An electron in a layer with image forces, an electric field and a Neumann wall: Temple and Lehmann bounds

In effective atomic units, H = −½ d²/dz² + 0.25/z + 0.01z acts in the 1D continuum region 0 < z < 10, with ψ = 0 at z = 0 and ∂ψ/∂z = 0 at z = 10. The 1/z term is the repulsion from an image charge. The electric force is 0.01, towards the left wall. Enclose E, the second level.

Bounds, including intermediate ones, are rounded outwards (lower ones down, upper ones up). Gaps and percentages come from the printed numbers.

If E < ρ ≤ E₃, the third level, then (H − E)(H − ρ) ≥ 0. That gives Temple's E ≥ ⟨H⟩ − variance/(ρ − ⟨H⟩) whenever ⟨H⟩ < ρ. Since 0.25/z + 0.01z ≥ 0.1, and the third level without it is at least 0.3084, E₃ ≥ 0.4084. Rounding down, take ρ = 0.4.

Put z = 10x and write ψ = f(x). On 0 < x < 1,
  Hf = [−x f″ + (5 + 20x²)f]/(200x).
The measure is dx, and f needs f(0) = 0 and f′(1) = 0. The first three basis functions are
  f₁ = 2x − x²,  Hf₁ = 3/50 − (1/40)x + (1/5)x² − (1/10)x³
  f₂ = 3x² − 2x³,  Hf₂ = −3/100 + (27/200)x − (1/20)x² + (3/10)x³ − (1/5)x⁴
  f₃ = 4x³ − 3x⁴,  Hf₃ = −(3/25)x + (7/25)x² − (3/40)x³ + (2/5)x⁴ − (3/10)x⁵
i, j | ⟨fᵢ, fⱼ⟩ | ⟨fᵢ, Hfⱼ⟩ | ⟨Hfᵢ, Hfⱼ⟩
1, 1 | 8/15 | 53/800 | 7199/840000
1, 2 | 13/30 | 893/16800 | 1531/240000
2, 2 | 13/35 | 3989/84000 | 7949/1260000
1, 3 | 38/105 | 467/10500 | 383/70000
2, 3 | 9/28 | 443/10500 | 5863/1008000
3, 3 | 2/7 | 2199/56000 | 807883/138600000

The 2×2 secular equation 455000ε² − 170520ε + 14141 = 0 has roots 0.12388 and 0.25090 (rounded up), so E ≤ 0.25090. Lehmann's vector, which maximizes the Temple bound, is near
  f = 2f₁ − 3f₂ = 4x − 11x² + 6x³,
  Hf = 21/100 − (91/200)x + (11/20)x² − (11/10)x³ + (3/5)x⁴,
with ⟨H⟩ = 4581/23200 ≈ 0.19746 and variance 0.013545. Subtracting 0.013545/0.20254 ≈ 0.06688 gives E ≥ 0.1305.
The 3×3 secular equation ε³ − 0.8764063ε² + 0.2141936ε − 0.01496095 ≈ 0 has roots 0.12331, 0.23352 and 0.51959 (rounded up), so E ≤ 0.23352. Lehmann's vector is near
  f = f₁ + 3f₂ − 5f₃ = 2x + 8x² − 26x³ + 15x⁴,
  Hf = −3/100 + (49/50)x − (27/20)x² + (47/40)x³ − (13/5)x⁴ + (3/2)x⁵,
with ⟨H⟩ = 14077/60000 ≈ 0.234617 and variance 0.001340. Subtracting 0.001340/0.1654 ≈ 0.008102 gives E ≥ 0.22651.

More polynomials close the gap, which is given relative to Δ = E₃ − E ≈ 0.209:
functions | Ritz upper | Temple with Ritz's vector | Lehmann lower | gap/Δ | seconds
2 | 0.26 | 0.11 | 0.13 | 0.62 | 0.002
3 | 0.2336 | 0.2244 | 0.2271 | 0.031 | 0.003
4 | 0.2314 | 0.2275 | 0.2300 | 0.0067 | 0.005
5 | 0.23114 | 0.23068 | 0.23096 | 8.6e-4 | 0.006
7 | 0.2311141 | 0.2311099 | 0.2311122 | 9.1e-6 | 0.008
9 | 0.2311139226 | 0.2311139138 | 0.2311139193 | 1.6e-8 | 0.01

The lower bound that each floor gives, with three functions (the last is min Hψ/ψ for a polynomial with two nodes):
floor | ρ | Lehmann
potential's minimum | 0.4084 | 0.22749
local energy | 0.439 | 0.22850
At ρ = 0.4, raising the lower bound from 0.2271 to 0.2311139193 closes 62% of the 3-function gap.

Local-energy bounds on the same level as the outer wall moves:
outer wall's z | lower | upper
7 | 0.35967 | 0.35968
9 | 0.25912 | 0.25913
10 | 0.23111 | 0.23112
13 | 0.18847 | 0.18848